Second-order bounds on the N–H spin correlation in fluoramine

Fluoramine, NH₂F, has the mirror plane yz, with z pointing from N to F and the NH₂ bisector tilted by ω from −z towards +y. It has N–H = 1.03 Å, N–F = 1.42 Å, ∠HNH = 104° and ω = 70°. Ĥ is the Coulomb Hamiltonian of 14 electrons (4 more are frozen) in 10 orbitals: 3a′² 4a′² 1a″² 5a′² 6a′² 2a″² 7a′² of Hartree–Fock (RHF) in cc-pVDZ, and the 3 virtual combinations closest to the STO-3G space. Its rounded integrals define a finite-basis problem, not the continuum one. Energies are in Eh, with totals counted from E(RHF) = −154.971 Eh. The Fock levels are 3a′ −1.593 (84% on F), 4a′ −1.127 (57% on N), 1a″ −0.731 (40% on N), 5a′ −0.692 (66% on F), 6a′ −0.649 (74% on F), 2a″ −0.576 (63% on F), 7a′ −0.462 (75% on N), 8a′ 0.375 (63% on N), 9a′ 0.544 (60% on H) and 3a″ 0.562 (58% on H). Percentages are uncertified weights of orbitals on sets of like atoms and, below, of vectors in excitations i → a of the RHF determinant (only the largest are listed).

ψ is the lowest of 2528 ¹A′ states (in Cs), and A is the N–H spin correlation, the scalar product of the valence spins on the two atoms, averaged over the 2 such bonds. Operators are projected on these states. Atomic orbitals are the valence STO-3G functions, projected on the active orbitals and Löwdin-orthogonalized. Enclose ⟨A⟩ in ψ with a width quadratic in the error of the trial states φ: configuration interaction truncated by excitation rank. A sharp floor under the second level may be used. Bounds are rounded outwards. Widths are taken from the printed bounds; other table entries, intermediate steps and diagnostics use unrounded values.

As exceptions, shares of the width and ratios quoted in the text come from the printed numbers. The bound s on the sine of φ's angle to ψ is rounded up.

On the ¹A′ states, verified factorizations give A₋ = −1.25 ≤ A ≤ A₊ = 0.25. The second ¹A′ level (85% 7a′ → 8a′), rounded down, is β = 0.247. A verified Cholesky factorization of Ĥ − β plus a rank-one term proves that only ψ lies below it (this step needs the whole matrix, and is not timed below). Let E and a be the means in φ, r = (Ĥ − E)φ, σ = ‖r‖ and f = (A − a)φ. By Temple and Eckart, the sine of φ's angle to ψ is at most s = σ/√(σ² + (β − E)²).

For x ⊥ φ, subtracting [Ĥ, |x⟩⟨φ| − |φ⟩⟨x|] from A leaves ⟨A⟩ unchanged since ψ is an eigenstate (the hypervirial theorem). In φ, the mean becomes a′ = a − 2⟨r, x⟩ and the spread ρ = ‖f − Kx‖, where K is Ĥ − E projected off φ. Splitting ψ along and across φ then puts ⟨A⟩ between a′ ∓ 2sρ + s²(A∓ − a′ ∓ 2σ‖x‖), and solving Kx ≈ f removes the term linear in s.

CISDTQ has E = −0.0875 and σ = 0.01344, so s = 0.01344/√(0.01344² + 0.3345²) ≈ 0.0402. It has a = −0.44859, ‖f‖ = 0.4105 and ⟨r, f⟩ = 0.000105. On f, K has mean 1.5308 and root mean square 1.5918, so the best multiple is x = (1.5308/1.5918²) f = 0.604 f, with ρ = 0.4105×√(1 − (1.5308/1.5918)²) ≈ 0.113. With x minimizing ρ among m vectors f, Kf, …:
m | ms | ρ | ‖x‖ | a′ | 2sρ | lower | upper
0 | – | 0.410 | 0 | −0.44859 | 0.0330 | −0.483 | −0.414
1 | 28 | 0.113 | 0.248 | −0.44871 | 0.00903 | −0.460 | −0.438
2 | 55 | 0.0381 | 0.288 | −0.44871 | 0.00306 | −0.4531 | −0.4445
4 | 93 | 0.00996 | 0.298 | −0.44871 | 0.000799 | −0.4509 | −0.4467
8 | 150 | 0.00237 | 0.300 | −0.44872 | 0.000191 | −0.4503 | −0.4473
16 | 230 | 0.000256 | 0.300 | −0.44872 | 2.05×10⁻⁵ | −0.4501 | −0.4475
32 | 390 | 1.09×10⁻⁶ | 0.300 | −0.44872 | 8.75×10⁻⁸ | −0.4501 | −0.4475

At m = 16 the bounds are −0.44872 − 2.05×10⁻⁵ − 0.00161×(0.801 + 0.0081) and −0.44872 + 2.05×10⁻⁵ + 0.00161×(0.699 + 0.0081). The two terms in ρ are then 1.6% of the width, against 96% at m = 0. The last x is 9.9% 1a″ 2a″ → 3a″², 7.9% 4a′ 1a″ → 9a′ 3a″ and 6.7% 1a″² → 3a″², and its largest contributions to a′ − a are −4.7×10⁻⁶ (4a′² 1a″ 5a′ 6a′ 2a″ → 8a′² 9a′² 3a″²), −4.0×10⁻⁶ (4a′² 1a″ 6a′² 2a″ → 8a′² 9a′² 3a″²) and −3.8×10⁻⁶ (4a′ 1a″ 5a′ 6a′ 2a″ 7a′ → 8a′² 9a′² 3a″²).

Diagonalization gives −0.4487, from which these errors are counted. Each row uses the first m within 15% of its best width (before clipping to A's range), and the last column divides its width by 0.0893, the distance from RHF's −0.3594 to the uncertified true −0.4487 (A₋ or A₊ marks a bound no better than that):
φ | dimension | σ | s | error of a | of the last a′ | width at m = 0 | m used | lower | upper | relative width
RHF | 1 | 0.398 | 0.850 | 0.089 | −0.0034 | 1.5 | 2 | A₋ | A₊ | 17
CISD | 136 | 0.104 | 0.301 | 0.0070 | 0.00011 | 0.63 | 4 | −0.54 | −0.37 | 1.9
CISDT | 604 | 0.0945 | 0.274 | 0.0062 | 7.8×10⁻⁵ | 0.57 | 4 | −0.53 | −0.38 | 1.7
CISDTQ | 1528 | 0.0134 | 0.0402 | 0.00013 | −4.7×10⁻⁷ | 0.069 | 16 | −0.4501 | −0.4475 | 0.029
CISDTQ5 | 2268 | 0.00998 | 0.0299 | 7.7×10⁻⁵ | −2.5×10⁻⁷ | 0.051 | 16 | −0.4495 | −0.4480 | 0.017

From CISD to CISDTQ5, s falls 10-fold, the plain width 12-fold and the corrected one 110-fold. The RHF value, −0.35942, is first excluded by CISD, and CISDTQ5 proves that correlation in this space lowers ⟨A⟩ by 0.0885 to 0.0901. ⟨A⟩ is negative, as CISD is the first to prove.

Changing N–F from 1.42 Å, with new orbitals, CISDTQ5 gives:
N–F | RHF | range | s | m | ρ | a′ | lower | upper
1.20 Å | −0.359 | [−1.25, 0.25] | 0.015 | 16 | 8.9×10⁻⁵ | −0.44596 | −0.44615 | −0.44580
1.70 Å | −0.358 | [−1.25, 0.25] | 0.069 | 16 | 0.00080 | −0.4526 | −0.4566 | −0.4491
1.90 Å | −0.357 | [−1.25, 0.25] | 0.12 | 8 | 0.0057 | −0.457 | −0.470 | −0.445
2.30 Å | −0.355 | [−1.25, 0.25] | 0.30 | 8 | 0.0070 | −0.47 | −0.55 | −0.39